Spin conditions in density-matrix bounds: TiCl, (3e, 6o)

The bond length is set to 2.17 Å. H is the Coulomb Hamiltonian of 3 electrons in the 6 natural orbitals of a CASSCF/cc-pVTZ solution, averaged equally over ²A₁ and ⁴B₂, with 18 inner orbitals (10 a₁, 4 b₁, 4 b₂) kept full. This finite model is defined by its integrals in double precision, and its lower bounds say nothing about the continuum.

Orbitals (C2v labels; main atomic weights):
1 (a₁): σ on Ti; Ti 4s 75%, Ti 3d 17%
2 (a₁): Ti 3dδ
3 (a₁): σ on Ti; Ti 3d 74%, Ti 4s 10%
4 (b₂): Ti 3dπ
5 (a₂): Ti 3dδ
6 (b₁): Ti 3dπ

The determinant Φ with occupations |210000⟩ and unpaired spins up lies at −1307.9280 hartree. E is H's lowest doublet eigenvalue, in millihartree (mEh) from there, and −E will be called the correlation energy. How much does each way of imposing the spin tighten the lower bound, and can the bounds order the doublet and the quartet of this H?

Energy bounds are rounded outwards (lower ones down, upper ones up). The gaps and percentages that follow come from the printed numbers.

⟨H⟩ is linear in the one- and two-electron density matrices (the moments), so its minimum under conditions that every state obeys is a lower bound, here certified in interval arithmetic. The minimizing moments are called the optimum. With annihilators a, occupations n = a†a and their total N, ⟨B†B⟩ ≥ 0 for any linear combination B of monomials aa (D), a†a† (Q) or a†a (G). For aaa (T1) or a†aa (T2), the three-electron terms cancel in ⟨B†B + BB†⟩ ≥ 0. T2′ is ⟨B†B + CC†⟩ ≥ 0, where C is of type a†aa and B adds single annihilators to it.

Full CI (19 ²A₁ functions) gives a state Ψ with the leading weights |210000⟩ 0.521, |111000⟩ 0.372, |012000⟩ 0.103, |010020⟩ 0.0016, |201000⟩ 0.00083, |100200⟩ 0.00044 and occupations 1.417, 0.999, 0.579, 0.002, 0.003, 0.001. With such a weight, Φ may lie well above the Hartree–Fock determinant, which would make relative gaps look smaller. Ψ proves E ≤ −69.633 and is numerically exact, so a lower bound's gap to that is its own slack. The lowest quartet (⁴B₂, led by |110100⟩ 0.545, |100011⟩ 0.383) is at most −91.468.

With only ⟨X(N − 3)⟩ = 0, for X = 1 or a†a, every spin is admitted, so the quartet caps the bound at −91.468. ⟨X(S_z − 1/2)⟩ = 0 admits every S ≥ 1/2, so the quartet caps that bound at −91.468. ⟨S²⟩ = 3/4 can also be put on spin-averaged moments. One can also fix ⟨S²⟩ together with any S_z of the doublet. In the top component, S_z = 1/2, which is Ψ's and has 2 ↑ and 1 ↓ electrons, ⟨S₋S₊⟩ = 3/4 − 1/2×3/2 = 0, so ⟨XS₊⟩ = 0 as well.

Lower bounds on E, with gaps over the correlation energy:
imposed | moments | DQG | DQG+T1 | DQG+T1+T2′ | seconds | ⟨S²⟩ at DQG
no spin | 120 | −91.5 (31%) | −91.5 (31%) | −91.5 (31%) | 0.07/0.1/0.4 | 3.74
S², averaged | 120 | −73.80 (6.0%) | −72.73 (4.4%) | −69.967 (0.48%) | 0.06/0.1/0.4 | 0.75
S_z = 1/2 alone | 276 | −91.5 (31%) | −91.5 (31%) | −91.5 (31%) | 0.1/0.2/1.1 | 3.75
S², S_z = 1/2, S₊ | 276 | −69.841 (0.30%) | −69.840 (0.30%) | −69.642 (0.013%) | 0.1/0.3/1.1 | 0.75

The top component closes 95% of the averaged DQG gap. In a true doublet, the projection theorem gives that component's n↑, n↓ = n/2 ± 2/3 ⟨s·S⟩ for an orbital with occupation n and spin s. At the DQG optima (uncertified):
orbital | n↑, n↓ in Ψ | top component | averaged n | averaged ⟨s·S⟩ | implied n↑, n↓
1 | 0.658, 0.758 | 0.654, 0.756 | 1.351 | −0.044 | 0.646, 0.705
2 | 0.886, 0.113 | 0.876, 0.112 | 0.824 | 0.458 | 0.717, 0.107
3 | 0.453, 0.126 | 0.447, 0.124 | 0.499 | 0.114 | 0.326, 0.174
4 | 0.001, 0.001 | 0.006, 0.002 | 0.052 | 0.050 | 0.059, −0.007
5 | 0.002, 0.002 | 0.011, 0.005 | 0.237 | 0.139 | 0.211, 0.026
6 | 0.001, 0.001 | 0.006, 0.001 | 0.038 | 0.034 | 0.042, −0.004
No doublet has n₄↓ = −0.007 or n₆↓ = −0.004.

With S_z = 1/2 alone, the DQG optimum breaks ⟨XS₊⟩ = 0 for X = a†₁↓a₁↑.
term of XS₊ | Ψ | that optimum
n₁↓ − n₁↑n₁↓ | 0.237 | 0.310
a†₁↓a†₂↑a₂↓a₁↑ | −0.163 | 0.182
a†₁↓a†₃↑a₃↓a₁↑ | −0.074 | 0.000
a†₁↓a†₄↑a₄↓a₁↑ | 0.000 | 0.182
a†₁↓a†₅↑a₅↓a₁↑ | 0.000 | 0.128
a†₁↓a†₆↑a₆↓a₁↑ | 0.000 | 0.128
sum | 0.000 | 0.930

Even in the top component, the DQG optimum violates T2, for example on orbitals 1 [σ on Ti] and 2, 5 [Ti 3dδ]. Take B₁ = a†₅↓a₂↑a₁↑ and B₂ = a†₁↓a₅↑a₂↑ (braces are anticommutators).
rounded mean of | Ψ | DQG
{B₁†, B₁} = n₁↑n₂↑(1−n₅↓) + (1−n₁↑)(1−n₂↑)n₅↓ = n₅↓ + n₁↑n₂↑ − n₁↑n₅↓ − n₂↑n₅↓ | 0.5441 | 0.5417
{B₂†, B₂} = (1−n₁↓)n₂↑n₅↑ + n₁↓(1−n₂↑)(1−n₅↑) | 0.0024 | 0.0003
{B₁†, B₂} = [n₂↑ + (1−n₂↑)]a†₁↑a†₁↓a₅↓a₅↑ = a†₁↑a†₁↓a₅↓a₅↑ | −0.0285 | −0.0406
In the last column the cross term's size exceeds the Cauchy–Schwarz limit √(0.5417×0.0003) = 0.0127. For B = B₁ + 9B₂, ⟨B†B + BB†⟩ = 0.5417 + 81×0.0003 − 18×0.0406 = −0.1648, against 0.2255 in Ψ. Alone, this 2×2 block gives E ≥ −69.825, closing 7.7% of the gap.

With averaged moments, the DQG optimum violates T1, for example on orbitals 1 [σ on Ti], 2 [Ti 3dδ] and 3 [σ on Ti]. Take B₁ = a₃↑a₂↓a₂↑ and B₂ = a₃↑a₁↓a₁↑.
rounded mean of | averaged Ψ | DQG
{B₁†, B₁} = n₂↑n₂↓n₃↑ + (1−n₂↑)(1−n₂↓)(1−n₃↑) = 1 − n₂↑ − n₂↓ − n₃↑ + n₂↑n₂↓ + n₂↑n₃↑ + n₂↓n₃↑ | 0.002 | 0.161
{B₂†, B₂} = n₁↑n₁↓n₃↑ + (1−n₁↑)(1−n₁↓)(1−n₃↑) | 0.003 | 0.007
{B₁†, B₂} = [n₃↑ + (1−n₃↑)]a†₂↑a†₂↓a₁↓a₁↑ = a†₂↑a†₂↓a₁↓a₁↑ | 0.000 | −0.059
In the last column the cross term's size exceeds the Cauchy–Schwarz limit √(0.161×0.007) = 0.034. For B = B₁ + 2B₂, ⟨B†B + BB†⟩ = 0.161 + 4×0.007 − 4×0.059 = −0.047, against 0.014 in the averaged Ψ.

The quartet is bounded with averaged moments and ⟨S²⟩ = 15/4. With the top component's bounds and the two trial energies, that encloses its height above the doublet.
conditions | quartet ≥ | at least | at most
DQG | −91.469 | −91.469 − (−69.633) = −21.836 | −91.468 − (−69.841) = −21.627
DQG+T1 | −91.469 | −91.469 − (−69.633) = −21.836 | −91.468 − (−69.840) = −21.628
DQG+T1+T2′ | −91.469 | −91.469 − (−69.633) = −21.836 | −91.468 − (−69.642) = −21.826
DQG proves that the quartet is the lower of the two in these orbitals, and the last rung pins the splitting to a width of 0.010, or 0.046% of the trial energies' difference.